Rydberg blockade on a king's graph with vacancies (8 atoms), at detuning Δ = 6

8 atoms sit on a square grid of spacing 1 (dots are empty):
  .  .  .  1
  2  3  4  .
  5  6  7  8
A radius of 1.6 blockades 14 pairs: 1–4, 2–3, 2–5, 2–6, 3–4, 3–5, 3–6, 3–7, 4–6, 4–7, 4–8, 5–6, 6–7, 7–8. No such pair may be doubly excited. In units of half the Rabi frequency, H = −Σ σˣᵢ − Δk on the allowed configurations, where k counts excited atoms and Δ = 6. Bound the lowest energy E₀.

Bounds, including those on Hψ/ψ, ⟨k⟩ and the cliques' levels, are rounded outwards (lower ones down, upper ones up). Widths come from the printed bounds.

Keeping the blockade only inside the cliques {1}, {2,3,5,6}, {4,7,8} enlarges the space, which can only lower the energy. Each clique is then a superatom whose drive grows as √size, with lowest level −(6 + √(36 + 4×4))/2 > −6.606, −(6 + √(36 + 4×3))/2 > −6.465 and −(6 + √(36 + 4×1))/2 > −6.163, so E₀ ≥ −6.606 − 6.465 − 6.163 = −19.234.

Off-diagonal elements are ≤ 0, so E₀ ≥ min Hψ/ψ for any ψ > 0 (Barta). The N(k) configurations with k excitations leave at most F(k) atoms free to be excited. Take ψ = 1.65ᵏ. Then Hψ/ψ (last column) is lowest for an excited set that leaves the most free:
k | N | such a set | its free atoms | F | −k/1.65 − 6k − 1.65F ≥
0 | 1 | {} | {1…8} | 8 | −13.2
1 | 8 | {1} | {2,3,5,6,7,8} | 6 | −16.51
2 | 14 | {1,8} | {2,3,5,6} | 4 | −19.82
3 | 6 | {1,2,7} | {} | 0 | −19.82
So this ψ gives E₀ ≥ −19.82. From above, ψ = 4.7ᵏ weights the rows by N×22.09ᵏ ≈ 1, 177, 6832, 64,675. The unrounded weights give ⟨k⟩ ≥ 2.8997, so E₀ ≤ −(6 + 2/4.7)⟨k⟩ ≤ −18.63.

Now let ψ be any function of k. Barta gives E₀ ≥ −19.76 if every ratio r(k) = ψ(k+1)/ψ(k) has F(k)r(k) ≤ 19.76 − 6k − k/r(k−1). Rounding each down:
  r(0) = 19.76/8 → 2.47
  r(1) = (19.76 − 6 − 1/2.47)/6 → 2.225
  r(2) = (19.76 − 12 − 2/2.225)/4 → 1.715
and finally 19.76 − 18 − 3/1.715 ≈ 0.011 ≥ 0. This is a tridiagonal eigenproblem with squared off-diagonals (k+1)F(k) = 8, 12, 12. Rayleigh's upper bound replaces F(k) by its mean (k+1)N(k+1)/N(k), giving 8, 2²×14/8 ≈ 7.00, 3²×6/14 ≈ 3.86.

Or each excited atom brings its own factor:
atoms | neighbours | factor | true occupation ≈
1 | 1: {4} | 6.01 | 0.97
8 | 8: {4,7} | 3.2 | 0.85
2, 5 | 2: {3,5,6} | 1.66 | 0.28
7 | 7: {3,4,6,8} | 3.12 | 0.11
3, 6 | 3: {2,4,5,6,7} | 1.64 | 0.18
4 | 4: {1,3,6,7,8} | 0.15 | <0.0001
Of the 29 configurations, none is worse than the first of these three:
  {2,4} excited, none free: −12 − 1/1.66 − 1/0.15 ≥ −19.270
  {1,2,7} excited, none free: −18 − 1/6.01 − 1/1.66 − 1/3.12 ≥ −19.090
  {1,2} excited, {7,8} free: −12 − 1/6.01 − 1/1.66 − 3.12 − 3.2 ≥ −19.089
So E₀ ≥ −19.270, against −19.82 with one factor.

Barta's and Rayleigh's bounds, each optimized separately, with parameters counted after symmetry and widths relative to the 0.9713 that driving provably gains below −18:
  ψ(k), from the two tridiagonal eigenvalues (3 parameters): [−19.7513, −18.6362], 115%
  a factor per excited atom (6 parameters): [−19.0885, −18.9560], 14%
  × a function of k (8 parameters): [−19.0847, −18.9561], 13%
  × a factor per free atom (11 parameters): [−18.9777, −18.9711], 0.68%
  × pair factors at distance 2 in the blockade graph (15 parameters): [−18.9775, −18.9711], 0.66%
  eigenvector (all 29 configurations): [−18.9714, −18.9713]

Eigenvectors also give E₀ ≥ −18.2584 at Δ = 5.75 and −19.687 at 6.25. By concavity in Δ, the ground state's ⟨k⟩ lies between 4(18.9713 − 18.2584) = 2.8516 and 4(19.687 − 18.9713) = 2.8628. So a measurement finds one of the 6 maximum independent sets with probability ≥ ⟨k⟩ − 2 ≥ 0.8516 (numerically 0.86).